Effective mass along ∇z from the ground state's density, in a hexagonal lattice with space group P6₃mc

In the infinite continuum, H = −∇² + (∇²√ρ)/√ρ has ground state √ρ, where

ρ = 1 + 0.06 C₁ − 0.15 C₂ − 0.15 C₃
C₁ = cos x + cos y + cos(x − y)
C₂ = [sin x − sin y − sin(x − y)] cos z
C₃ = sin 2z

The coordinates are the phases of the reciprocal basis vectors, in which ∇² = ∂x² + ∂x∂y + ∂y² + 0.5∂z². For small k along ∇z the lowest band is φ|k|². Bound φ = m/m*, which is also a mean-field condensate's superfluid fraction at this density.

Bounds are rounded outwards (lower ones down, upper ones up). Percentages come from the printed numbers.

For periodic u, the state √ρ exp(iκ(z + u)) has energy κ²J, where J = ⟨ρ|∇(z + u)|²⟩ is a mean over the cell. The best u is exact to order κ², so φ = min J/0.5. Subdividing the cell proves 0.44 ≤ ρ ≤ 1.38, so φ ≥ 0.44. By Cauchy–Schwarz, any conserved current also gives a lower bound. A uniform one gives φ ≥ 1/⟨1/ρ⟩ ≥ 0.96, and straight streamlines (Leggett) the mean of each line's harmonic mean, φ ≥ 0.96. At fixed z, ρ averages to 1 − 0.15 sin 2z, so the best u(z) gives the harmonic mean of that, φ ≤ 0.989.

Any u has a residual r = ∇·ρ∇(z + u), and correcting it would lower J by exactly ⟨r (−∇·ρ∇)⁻¹ r⟩. Replacing ρ there by its extremes puts the minimum between J − R/0.44 and J − R/1.38, where R = ⟨r (−∇²)⁻¹ r⟩. These eleven waves are needed, with −∇²f = tf:

wave | t | mean square
f₁ = [sin x − sin y − sin(x − y)] sin z | 1.5 | 3/4
f₂ = cos 2z | 2 | 1/2
f₃ = [sin x − sin y − sin(x − y)] cos z | 1.5 | 3/4
f₄ = sin 2z | 2 | 1/2
f₅ = [cos x + cos y + cos(x − y)] cos 2z | 3 | 3/4
f₆ = [cos x + cos y + cos(x − y)] sin 2z | 3 | 3/4
f₇ = [sin 2x − sin 2y − sin(2x − 2y)] sin z | 4.5 | 3/4
f₈ = [cos(2x − y) + cos(x − 2y) + cos(x + y)] sin 2z | 5 | 3/4
f₉ = [sin x − sin y − sin(x − y)] cos 3z | 5.5 | 3/4
f₁₀ = [cos 2x + cos 2y + cos(2x − 2y)] sin 2z | 6 | 3/4
f₁₁ = sin 4z | 8 | 1/2

∇z·∇C₁ = 0, ∇z·∇C₂ = −0.5 f₁ and ∇z·∇C₃ = f₂. So u = 0 has r = 0.075 f₁ − 0.15 f₂ and R = 0.075²×(3/4)/1.5 + 0.15²×(1/2)/2 ≈ 0.008438, giving 0.961 ≤ φ ≤ 0.988. Next vary u in f₁ and f₂.

−∇·(C₁∇f₁) = −f₁ + (5/4) f₇
−∇·(C₂∇f₁) = (3/4) f₄ − (3/4) f₆ + (5/4) f₈ − (3/4) f₁₀
−∇·(C₃∇f₁) = (1/4) f₃ − (5/4) f₉
−∇·(C₁∇f₂) = 2 f₅
−∇·(C₂∇f₂) = (1/2) f₃ + (3/2) f₉
−∇·(C₃∇f₂) = 2 f₁₁

With coefficients c₁ and c₂, J = 0.5 − 0.1125 c₁ + 0.15 c₂ + 1.08 c₁² + c₂². Near its minimum, u = 0.052 f₁ − 0.075 f₂ has J ≈ 0.4914453 and
r = 0.00012 f₁ − 0.003675 f₃ + 0.00585 f₄ + 0.009 f₅ − 0.00585 f₆ − 0.0039 f₇ + 0.00975 f₈ − 0.026625 f₉ − 0.00585 f₁₀ − 0.0225 f₁₁.
Then R ≈ 0.0001935 (its largest parts being 50% from f₉, 16% from f₁₁ and 10% from f₅), so 0.98201 ≤ φ ≤ 0.98262. The best u has the symmetry of ∇z·∇ρ, and all such waves up to a cutoff give:

symmetrized waves in u | J/0.5 ≤ | φ ≥ | φ ≤ | width/(1 − φ) | time
5 with t ≤ 2 | 0.98286 | 0.98203 | 0.98260 | 3.2% | 1 ms
13 with t ≤ 5 | 0.98276 | 0.98211 | 0.98256 | 2.6% | 1 ms
31 with t ≤ 9.5 | 0.982449 | 0.982428 | 0.982442 | 0.080% | 1 ms
73 with t ≤ 19.5 | 0.98243801 | 0.98243748 | 0.98243784 | 0.0020% | 2 ms

So 1.01787610 ≤ m*/m ≤ 1.01787648. Second order in ρ − 1 gives 1 − 0.008438/0.5, which is provably too high, by about 3.9% of 1 − φ. Along ∇x, φ lies in [0.9912, 0.9913], so that direction is lighter.

Changing the modulation gives:

ρ | second order | certified φ
1 + 0.03 C₁ − 0.075 C₂ − 0.075 C₃ | 0.9958 | [0.9957, 0.9958]
1 − 0.15 C₂ − 0.15 C₃ | 0.9831 | [0.9827, 0.9828]
1 + 0.06 C₁ − 0.15 C₃ | 0.9888 | [0.9886, 0.9887]
1 + 0.06 C₁ − 0.15 C₂ | 0.9944 | [0.9940, 0.9941]